Two-electron density-matrix bounds for doublet VNH with N–H at 1.8 Å, (11e, 11o)

The model geometry, chosen for the doublet, is linear, with these bond lengths in Å: V–N 1.61; N–H 1.03. From there N–H is set to 1.8 Å, the pieces moving rigidly. H is the Coulomb Hamiltonian of 11 electrons in the 11 natural orbitals of a ²A₂ CASSCF/def2-SVP solution, with 10 inner orbitals (6 a₁, 2 b₁, 2 b₂) kept full. This finite model is defined by its integrals in double precision, and its lower bounds say nothing about the continuum.

Orbitals (C2v labels; main atomic weights; outer means beyond the valence shells):
1 (a₁): N 2sσ
2 (a₁): σ(V–N); N 2p 54%, V 3d 38%
3 (b₁), 4 (b₂): π(V–N); N 2p 62%, V 3d 37%
5 (a₁): nonbonding σ; V 4s 44%, H 1s 42%
6 (a₂): V 3dδ
7 (a₁): σ*(N–H); H 1s 46%, V 4s 41%
8 (b₁), 9 (b₂): π*(V–N); V 3d 60%, N 2p 37%
10 (a₁): σ*(V–N); V 3d 44%, N 2p 41%
11 (a₁): outer N sσ

The determinant Φ with occupations |22222100000⟩ and unpaired spins up lies at −997.3488 hartree. E is H's lowest doublet eigenvalue, in millihartree (mEh) from there, and −E will be called the correlation energy. How closely does each positivity condition bound E, and what does it forbid?

Energy bounds are rounded outwards (lower ones down, upper ones up). The gaps and percentages that follow come from the printed numbers, and are rounded down where marked ≥.

⟨H⟩ is linear in the one- and two-electron density matrices (the moments), so its minimum under conditions that every state obeys is a lower bound, here certified in interval arithmetic. The minimizing moments are called the optimum. With annihilators a, occupations n = a†a and their total N, ⟨B†B⟩ ≥ 0 for any linear combination B of monomials aa (D), a†a† (Q) or a†a (G). For aaa (T1) or a†aa (T2), the three-electron terms cancel in ⟨B†B + BB†⟩ ≥ 0. T2′ is ⟨B†B + CC†⟩ ≥ 0, where C is of type a†aa and B adds single annihilators to it. The moments are averaged over the doublet (Ψ's below, too), and obey the sum rules ⟨S²⟩ = 3/4 and ⟨X(N − 11)⟩ = 0 for X = 1 or a†a. So the 11 electrons form 35/2 singlet and 75/2 triplet pairs, as do the 11 holes. The 1,117 distinct moments fill blocks of these sizes.
operators | A₁ | A₂ | B₁ | B₂
D, Q, spin 0 | 28 | 10 | 14 | 14
D, Q, spin 1 | 17 | 10 | 14 | 14
G, spin 0 | 45 | 20 | 28 | 28
G, spin 1 | 45 | 20 | 28 | 28
T1, spin 1/2 | 132 | 92 | 108 | 108
T1, spin 3/2 | 36 | 41 | 44 | 44
T2, spin 1/2 | 402 | 277 | 326 | 326
T2, spin 3/2 | 168 | 133 | 152 | 152

H couples Φ by V = 136 mEh to a function with occupations |22220120000⟩ that lies Δ = 88 above it, so those two alone reach about Δ/2 − √(V² + Δ²/4) = −99. Full CI (26,032 ²A₂ functions) gives a state Ψ with the leading weights |22222100000⟩ 0.472, |22220120000⟩ 0.261, |22221110000⟩ 0.090, |22112101100⟩ 0.012, |21122101010⟩ 0.011, |21212100110⟩ 0.011 and occupations 1.983, 1.895, 1.883, 1.883, 1.246, 1.000, 0.755, 0.118, 0.118, 0.105, 0.012. With such a weight, Φ may lie well above the Hartree–Fock determinant, which would make relative gaps look smaller. Another doublet lies only about 17 mEh higher, so an optimum may resemble a mixture of states more than Ψ. Ψ proves E ≤ −365.49 and is numerically exact, so a lower bound's gap to that is its own slack. Among cheaper upper bounds, CISD (284 functions) gives −267, CISDT (1,872 functions) gives −308 and CISDTQ (6,894 functions) gives −345, with excitations counted by orbital occupations.

In the ladder, Pauli caps each spin orbital at one electron. An eigenvalue is the least value of a condition's mean square over B with coefficients of norm 1, and the last column has those below −10⁻⁵ of the next two conditions, at each optimum.
conditions | E ≥ | gap | gap over −E | seconds | eigenvalues
D | −10150 | 9784.51 | 2677% | 0.3 | Q −4.5, G −25
D+Pauli | −7829 | 7463.51 | 2042% | 0.4 | Q −1.0, G −8.0
DQ | −4817 | 4451.51 | 1218% | 0.4 | G −4.4, T1 −0.50
DG | −445.8 | 80.31 | 22% | 0.6 | Q −0.15, T1 −0.14
DQG | −419.9 | 54.41 | 15% | 0.6 | T1 −0.091, T2 −0.12
DQG+T1 | −400.5 | 35.01 | 9.6% | 1.9 | T2 −0.030, T2′ −0.039
DQG+T2 | −382.06 | 16.57 | 4.5% | 15 | T1 −0.0026, T2′ −0.013
DQG+T1+T2 | −381.76 | 16.27 | 4.5% | 18 | T2′ −0.013
DQG+T1+T2′ | −372.41 | 6.92 | 1.9% | 19 | –

D alone lets orbital 2 [σ(V–N)] hold 3.83 electrons, and Pauli closes 24% of the D gap.

The D+Pauli optimum violates Q, for example on orbital 6 [V 3dδ]. For B = a†₆↑a†₆↓, B†B = (1−n₆↑)(1−n₆↓) = 1 − n₆↑ − n₆↓ + n₆↑n₆↓ has the rounded mean 0.000 in Ψ, but −1.000 in that optimum. In all, Q closes 40% of the D+Pauli gap. Imposing this inequality alone gives E ≥ −7730, or 3.3% of the gain from Q.

The DQ optimum violates G, for example on orbitals 5 [nonbonding σ], 10 [σ*(V–N)] and 11 [outer N sσ]. Take B₁ = a†₁₁↑a₁₀↓ and B₂ = a†₅↑a₁₁↓.
rounded mean of | Ψ | DQ
B₁†B₁ = n₁₀↓(1−n₁₁↑) = n₁₀↓ − n₁₀↓n₁₁↑ | 0.051 | −0.045
B₂†B₂ = (1−n₅↑)n₁₁↓ = n₁₁↓ − n₅↑n₁₁↓ | 0.002 | −0.200
B₁†B₂ = a†₁₀↓a₁₁↑a†₅↑a₁₁↓ = −a†₅↑a†₁₀↓a₁₁↓a₁₁↑ | 0.000 | 1.159
The last column's −0.200 for B₂ is already impossible, and the cross term makes it worse. For B = B₁ − B₂, ⟨B†B⟩ = −0.045 − 0.200 − 2×1.159 = −2.563, against 0.053 in Ψ. In all, G closes 99% of the DQ gap. Imposing this 2×2 block alone gains next to nothing. All of G on these 3 orbitals gives E ≥ −4772, or 1.0% of the gain from G.

The DG optimum violates Q, for example on orbitals 1 [N 2sσ], 3 [π(V–N)] and 8 [π*(V–N)]. Take B₁ = a†₈↑a†₈↓, B₂ = a†₃↑a†₃↓ and B₃ = a†₁↑a†₁↓.
rounded mean of | Ψ | DG
B₁†B₁ = (1−n₈↑)(1−n₈↓) = 1 − n₈↑ − n₈↓ + n₈↑n₈↓ | 0.909 | 0.896
B₂†B₂ = (1−n₃↑)(1−n₃↓) = 1 − n₃↑ − n₃↓ + n₃↑n₃↓ | 0.026 | 0.030
B₃†B₃ = (1−n₁↑)(1−n₁↓) = 1 − n₁↑ − n₁↓ + n₁↑n₁↓ | 0.003 | 0.014
B₁†B₂ = a₈↓a₈↑a†₃↑a†₃↓ = a†₃↑a†₃↓a₈↓a₈↑ | −0.143 | −0.187
B₁†B₃ = a₈↓a₈↑a†₁↑a†₁↓ = a†₁↑a†₁↓a₈↓a₈↑ | −0.022 | −0.105
B₂†B₃ = a₃↓a₃↑a†₁↑a†₁↓ = a†₁↑a†₁↓a₃↓a₃↑ | 0.005 | −0.008
For B = B₁ + 3B₂ + 3B₃, the last column gives ⟨B†B⟩ = 0.896 + 9×0.030 + 9×0.014 − 6×0.187 − 6×0.105 − 18×0.008 = −0.604, against 0.270 in Ψ. In all, Q closes 32% of the DG gap. Imposing this 3×3 block alone gives E ≥ −444.3, or 5.8% of the gain from Q. All of Q on these 3 orbitals gives E ≥ −443.5, or 8.9% of that gain.

The DQG optimum violates T1, for example on orbitals 5 [nonbonding σ], 6 [V 3dδ] and 7 [σ*(N–H)]. For B = a₇↑a₆↑a₅↓ (braces are anticommutators), {B†, B} = n₅↓n₆↑n₇↑ + (1−n₅↓)(1−n₆↑)(1−n₇↑) = 1 − n₅↓ − n₆↑ − n₇↑ + n₅↓n₆↑ + n₅↓n₇↑ + n₆↑n₇↑ has the mean 0.019 in Ψ, but −0.020 in that optimum. In all, T1 closes 36% of the DQG gap. Imposing this inequality alone gains next to nothing. All of T1 on these 3 orbitals gives E ≥ −419.5, or 2.1% of the gain from T1.

The DQG optimum violates T2, for example on orbitals 3 [π(V–N)] and 6 [V 3dδ]. For B = a†₃↓a₆↓a₆↑, {B†, B} = (1−n₃↓)n₆↑n₆↓ + n₃↓(1−n₆↑)(1−n₆↓) = n₃↓ − n₃↓n₆↑ − n₃↓n₆↓ + n₆↑n₆↓ has the rounded mean 0.000 in Ψ, but −0.013 in that optimum. In all, T2 closes 70% of the DQG gap. Imposing this inequality alone gives E ≥ −419.7, or 0.5% of the gain from T2. All of T2 on these 2 orbitals gives E ≥ −419.7, or 0.5% of that gain.

The DQG+T1 optimum violates T2, for example on orbitals 2 [σ(V–N)], 3, 4 [π(V–N)], 6 [V 3dδ] and 8 [π*(V–N)]. Take B₁ = a†₆↓a₆↑a₃↑, B₂ = a†₂↓a₈↑a₂↑, B₃ = a†₄↓a₈↑a₄↑ and B₄ = a†₃↓a₈↑a₃↑, with {B₁†, B₂} = {B₁†, B₃} = 0.
rounded mean of | Ψ | DQG+T1
{B₁†, B₁} = n₃↑n₆↑(1−n₆↓) + (1−n₃↑)(1−n₆↑)n₆↓ = n₆↓ + n₃↑n₆↑ − n₃↑n₆↓ − n₆↑n₆↓ | 0.4944 | 0.4720
{B₂†, B₂} = n₂↑(1−n₂↓)n₈↑ + (1−n₂↑)n₂↓(1−n₈↑) | 0.0347 | 0.0457
{B₃†, B₃} = n₄↑(1−n₄↓)n₈↑ + (1−n₄↑)n₄↓(1−n₈↑) | 0.0355 | 0.0427
{B₄†, B₄} = n₃↑(1−n₃↓)n₈↑ + (1−n₃↑)n₃↓(1−n₈↑) | 0.0121 | 0.0182
{B₁†, B₄} = −[n₃↑ + (1−n₃↑)]a†₃↓a†₆↑a₈↑a₆↓ = −a†₃↓a†₆↑a₈↑a₆↓ | 0.0448 | 0.0706
{B₂†, B₃} = [n₈↑ + (1−n₈↑)]a†₂↑a†₄↓a₄↑a₂↓ = a†₂↑a†₄↓a₄↑a₂↓ | −0.0050 | −0.0106
{B₂†, B₄} = [n₈↑ + (1−n₈↑)]a†₂↑a†₃↓a₃↑a₂↓ = a†₂↑a†₃↓a₃↑a₂↓ | −0.0050 | −0.0106
{B₃†, B₄} = [n₈↑ + (1−n₈↑)]a†₃↓a†₄↑a₄↓a₃↑ = a†₃↓a†₄↑a₄↓a₃↑ | −0.0066 | −0.0163
For B = B₁ − 2B₂ − 3B₃ − 6B₄, the last column gives ⟨B†B + BB†⟩ = 0.4720 + 4×0.0457 + 9×0.0427 + 36×0.0182 − 12×0.0706 − 12×0.0106 − 24×0.0106 − 36×0.0163 = −0.1213, against 0.4331 in Ψ. In all, T2 closes 54% of the DQG+T1 gap. Imposing this 4×4 block alone gains next to nothing. All of T2 on these 5 orbitals gives E ≥ −400.3, or 1.1% of the gain from T2.

T2′ closes 57% of the DQG+T1+T2 gap. Its eigenvalue −0.013 at that optimum belongs to B = 0.87 a₁₀↑ + 0.13 a†₅↓a₇↓a₅↑ + 0.12 n₇↓a₇↑ + 0.10 n₅↓a₇↑ + …

The optima's moments, here and above, are uncertified. In this selection, n with no arrow counts both spins, and S is an orbital's spin.
rounded mean of | Ψ | DQG+T1+T2′ | DQG+T1 | DQG | DQ
n₁ | 1.983 | 1.982 | 1.977 | 1.970 | 1.000
n₂ | 1.895 | 1.883 | 1.856 | 1.840 | 1.000
n₃, n₄ | 1.883 | 1.871 | 1.850 | 1.846 | 1.000
n₅ | 1.246 | 1.256 | 1.291 | 1.271 | 1.000
n₆ | 1.000 | 1.001 | 0.974 | 1.003 | 1.000
n₇ | 0.755 | 0.747 | 0.757 | 0.767 | 1.000
n₈, n₉ | 0.118 | 0.130 | 0.149 | 0.148 | 1.000
n₁₀ | 0.105 | 0.116 | 0.130 | 0.136 | 1.000
n₁₁ | 0.012 | 0.013 | 0.017 | 0.023 | 1.000
a†₇↑a†₇↓a₅↓a₅↑ | −0.416 | −0.416 | −0.362 | −0.341 | 0.112
a†₈↑a†₈↓a₃↓a₃↑ | −0.143 | −0.147 | −0.170 | −0.166 | −1.002
a†₁₀↑a†₁₀↓a₂↓a₂↑ | −0.121 | −0.124 | −0.133 | −0.132 | 0.254
S₆·S₇ | −0.059 | −0.054 | −0.027 | −0.166 | 0.081
S₅·S₆ | −0.044 | −0.036 | −0.034 | 0.042 | 0.005

So −372.41 ≤ E ≤ −365.49. CISD provably holds at least 267/419.9 ≥ 63.5% of the correlation energy by DQG, and 267/372.41 ≥ 71.6% by DQG+T1+T2′.